Gap of a frustration-free condensate with 6 modes

N bosons with annihilators a, b, c, d, e, f have the Hamiltonian H/N, where H = B₁†B₁ + B₂†B₂ + B₃†B₃ + B₄†B₄ + B₅†B₅ + B₆†B₆ + B₇†B₇ + B₈†B₈ + B₉†B₉ + B₁₀†B₁₀ and
B₁ = ac − b²
B₂ = ad − bc
B₃ = ae − bd
B₄ = af − be
B₅ = bd − c²
B₆ = be − cd
B₇ = bf − ce
B₈ = ce − d²
B₉ = cf − de
B₁₀ = df − e²
Bound the least nonzero level Δ as N → ∞.

All bounds are rounded outwards (lower ones down, upper ones up). The percentage width comes from the printed bounds.

H is a sum of positive terms hᵢⱼ, one for each pair of particles. On monomials in the creation operators it acts by differentiation, and is an integer matrix. It conserves n(b) + 2n(c) + 3n(d) + 4n(e) + 5n(f). Two particles: H = [[1,−2], [−1,2]] on ac,b²; H = [[1,−1], [−1,1]] on ad,bc; H = [[1,−1,0], [−1,2,−2], [0,−1,2]] on ae,bd,c²; H = [[1,−1,0], [−1,2,−1], [0,−1,1]] on af,be,cd; H = [[1,−1,0], [−1,2,−2], [0,−1,2]] on bf,ce,d²; H = [[1,−1], [−1,1]] on cf,de; H = [[1,−2], [−1,2]] on df,e²; and H = 0 on any other pair. So a pair term has norm at most 3.619.

Upper bounds. A condensate φ on which every B vanishes has zero energy. Move one boson to an eigenvector of the weighted sum of ∇B∇Bᵀ/|φ|². That state is an eigenstate of H/N up to an error of order 1/√N, so each nonzero eigenvalue x is at least Δ. For example, by amplitudes a:b:c:d:e:f,
1:0:0:0:0:0 has [[0,0,0,0,0,0], [0,0,0,0,0,0], [0,0,1,0,0,0], [0,0,0,1,0,0], [0,0,0,0,1,0], [0,0,0,0,0,1]], x²(x − 1)⁴ = 0, so Δ ≤ 1.
0:0:0:0:0:1 has [[1,0,0,0,0,0], [0,1,0,0,0,0], [0,0,1,0,0,0], [0,0,0,1,0,0], [0,0,0,0,0,0], [0,0,0,0,0,0]], x²(x − 1)⁴ = 0, so Δ ≤ 1.
32:16:8:4:2:1 has [[85,−298,192,96,48,32], [−298,1129,−970,−144,−72,−48], [192,−970,1561,−754,−36,−24], [96,−144,−754,1669,−700,−12], [48,−72,−36,−700,1696,−688], [32,−48,−24,−12,−688,1360]]/1365, x²(1863225x² − 4231500x + 1828783)(621075x² − 2002000x + 1466641) = 0, so Δ ≤ 0.5807.
1:1:1:1:1:1 has [[4,−5,0,0,0,1], [−5,10,−5,0,0,0], [0,−5,10,−5,0,0], [0,0,−5,10,−5,0], [0,0,0,−5,10,−5], [1,0,0,0,−5,4]]/6, x²(6x − 5)(2x − 5)(36x² − 168x + 175) = 0, so Δ ≤ 5/6.
1:2:4:8:16:32 has [[1360,−688,−12,−24,−48,32], [−688,1696,−700,−36,−72,48], [−12,−700,1669,−754,−144,96], [−24,−36,−754,1561,−970,192], [−48,−72,−144,−970,1129,−298], [32,48,96,192,−298,85]]/1365, x²(1863225x² − 4231500x + 1828783)(621075x² − 2002000x + 1466641) = 0, so Δ ≤ 0.5807.

Lower bounds. H² sums products of pair terms that coincide (≥ 0), share one particle (T) or are disjoint (R ≥ 0). If T + tR ≥ κH for n particles and some fixed t, averaging over the n-subsets of N particles gives T + tR(n − 3)/(N − 3) ≥ κH(N − 2)/(n − 2). For large N the left side is at most H², so Δ ≥ κ/(n − 2). For n = 3, κ is the least generalized eigenvalue away from the zero mode. On the classes of connected states on which H acts, leaving out repeated spectra:
a²c,ab²: H = [[2,−2], [−2,2]], T = [[2,−2], [−2,2]], κ = 1
a²d,abc,b³: H = [[2,−1,0], [−2,2,−6], [0,−1,6]], T = [[2,−2,6], [−4,7,−30], [2,−5,24]], κ² − 5κ + 3 = 0, κ = (5 − √13)/2
a²e,abd,ac²,b²c: H = [[2,−1,0,0], [−2,3,−2,−2], [0,−1,4,−2], [0,−1,−2,4]], T = [[2,−2,0,2], [−4,6,−2,−6], [0,−1,10,−8], [2,−3,−8,12]], 3κ³ − 17κ² + 26κ − 9 = 0, κ = 0.4890
a²f,abe,acd,b²d,bc²: H = [[2,−1,0,0,0], [−2,3,−1,−2,0], [0,−1,3,−2,−2], [0,−1,−1,6,−2], [0,0,−1,−2,4]], T = [[2,−2,0,2,0], [−4,6,−1,−10,4], [0,−1,7,−6,−6], [2,−5,−3,24,−10], [0,2,−3,−10,12]], 8κ⁴ − 69κ³ + 190κ² − 185κ + 44 = 0, κ = 0.3459
abf,ace,ad²,b²e,bcd,c³: H = [[2,−1,0,−2,0,0], [−1,4,−2,−2,−1,0], [0,−1,4,0,−1,0], [−1,−1,0,6,−1,0], [0,−1,−2,−2,4,−6], [0,0,0,0,−1,6]], T = [[3,−1,0,−8,2,0], [−1,10,−6,−10,−1,0], [0,−3,10,4,−5,6], [−4,−5,4,24,−6,6], [2,−1,−10,−12,16,−36], [0,0,2,2,−6,24]], 21κ⁵ − 284κ⁴ + 1409κ³ − 3163κ² + 3126κ − 999 = 0, κ = 0.5888
acf,ade,b²f,bce,bd²,c²d: H = [[3,−1,−2,−1,0,0], [−1,3,0,−1,−2,0], [−1,0,4,−1,0,0], [−1,−1,−2,5,−2,−2], [0,−1,0,−1,6,−2], [0,0,0,−1,−2,4]], T = [[6,−3,−6,−2,4,0], [−3,7,4,−3,−10,4], [−3,2,10,−5,0,2], [−2,−3,−10,18,−8,−8], [2,−5,0,−4,24,−10], [0,2,2,−4,−10,12]], 55κ⁵ − 707κ⁴ + 3398κ³ − 7544κ² + 7678κ − 2860 = 0, κ = 0.9343
So Δ ≥ 0.345.
For n = 4, t = 1, κ is the least generalized eigenvalue away from the zero mode. On the classes of connected states on which H acts, leaving out repeated spectra:
a³c,a²b²: H = [[3,−2], [−3,2]], T + R = [[6,−4], [−6,4]], κ = 2
a³d,a²bc,ab³: H = [[3,−1,0], [−3,3,−6], [0,−2,6]], T + R = [[6,−4,6], [−12,16,−36], [6,−12,30]], κ² − 7κ + 8 = 0, κ = (7 − √17)/2
a³e,a²bd,a²c²,ab²c,b⁴: H = [[3,−1,0,0,0], [−3,4,−2,−2,0], [0,−1,6,−2,0], [0,−2,−4,5,−12], [0,0,0,−1,12]], T + R = [[6,−4,0,2,0], [−12,14,−4,−10,24], [0,−2,28,−14,24], [6,−10,−28,36,−168], [0,2,4,−14,120]], 4κ⁴ − 79κ³ + 484κ² − 1096κ + 704 = 0, κ = 1.051
a³f,a²be,a²cd,ab²d,abc²,b³c: H = [[3,−1,0,0,0,0], [−3,4,−1,−2,0,0], [0,−1,5,−2,−2,0], [0,−2,−2,7,−2,−3], [0,0,−2,−2,6,−6], [0,0,0,−1,−2,9]], T + R = [[6,−4,0,2,0,0], [−12,14,−2,−14,4,6], [0,−2,22,−12,−14,18], [6,−14,−12,42,−8,−30], [0,4,−14,−8,40,−66], [0,2,6,−10,−22,72]], 40κ⁵ − 883κ⁴ + 7007κ³ − 24520κ² + 36452κ − 16520 = 0, κ = 0.7795
the 8 states connected to a²bf: κ = 1.053
the 9 states connected to a²cf: κ = 1.455
the 11 states connected to a²df: κ = 1.746
the 11 states connected to a²ef: κ = 1.451
the 12 states connected to a²f²: κ = 1.224
So Δ ≥ 0.389.

Lower bounds on Δ as n grows. Knabe's version uses only the n-particle gap ε and the pair term's norm, and the other columns are κ/(n − 2):
n | largest matrix | gap ε of H ≥ | Knabe (ε − 3.619)/(n − 2) | t = 0 | t = 1 | t = 100 | seconds
3 | 6 | 1.506 | none | 0.345 | 0.345 | 0.345 | 0.1
4 | 12 | 2.046 | none | 0.384 | 0.389 | 0.400 | 0.2
5 | 20 | 2.616 | none | 0.415 | 0.423 | 0.435 | 0.2
7 | 49 | 3.819 | 1/25 | 0.464 | 0.473 | 0.483 | 0.4
10 | 141 | 5.522 | 0.237 | 0.491 | 0.507 | 0.520 | 1

So 0.520 ≤ Δ ≤ 0.5807, a width of 10% of the upper bound. A worst state (uncertified) at n = 10, t = 100 has mean composition 72:16:3:<1:4:5%, against 75:19:5:1:<1:<1% for the nearest tied best condensate above.